A Delsarte–Yudin test of the axes through a regular simplex with 23 vertices as a ground state of −ln r on ℝP²¹

N = 23 undirected axes in ℝ²² act as classical particles. Two at an angle θ have the distance r = sin θ. The energy E sums −ln r over all 253 pairs, and E₀ is its minimum. The candidate is the axes through the vectors in ℝ²³ with 1 entry 22 and 22 entries −1, normalized, in the hyperplane of zero sum.

Bounds are rounded outwards (lower ones down, upper ones up).

Each has squared length 506. Moving j of the positive entries, in C(1, j) C(22, j) ways, lowers the dot product by 529j, so the inner product of the unit vectors is 1 − (23/22)j. For axes these inner products are squared.

With t = cos²θ, a pair has f(t) = −½ ln(1 − t). The zonal polynomials of ℝP²¹ are P₁ = (22t − 1)/21, P₂ = (208t² − 48t + 1)/161, P₃ = (1456t³ − 728t² + 78t − 1)/805, … Decimals are calculated from unrounded values, and then rounded.
t | partners n | f | P₁ | P₂ | P₃
1/484 | 22 | 0.00103413 | −1/22 | 82/14641 | −0.0010459
So E/N = ½ Σ n f = 0.0113754. The candidate's structure factors S_k = 1 + Σ n P_k are S₁ = 0, S₂ = 1495/1331, S₃ = 0.97699, so it's a 1-design. Any configuration's S_k are sums of squares, and for h = Σ c_k P_k,
2E/N = 23c₀ − h(1) + Σ n (f − h) + Σ_(k≥1) c_k S_k.
A bound needs h ≤ f and c₁, c₂, … ≥ 0.

Equality needs h to touch f at the candidate's value of t, tangentially. That takes degree 1, which the design's strength covers. At t = 1/484, f = 0.00103413 and f′ = 0.501035, so the tangent is h = 0.0227733 + 0.478261 P₁. The slack f − h = (t − 1/484)² f⁽²⁾(ξ)/2 is nonnegative, like every derivative of f.

Hence E₀/N ≥ (23c₀ − h(1))/2 ≈ (23 × 0.0227733 − 0.501034)/2. Both slack sums vanish exactly on the candidate, so it is a ground state, and 0.011375 ≤ E₀/N ≤ 0.011376. Newton's products have no negative coefficient on P₁, P₂, …, so the proof works for every f with nonnegative derivatives: the candidate is universally optimal in Cohn and Kumar's sense.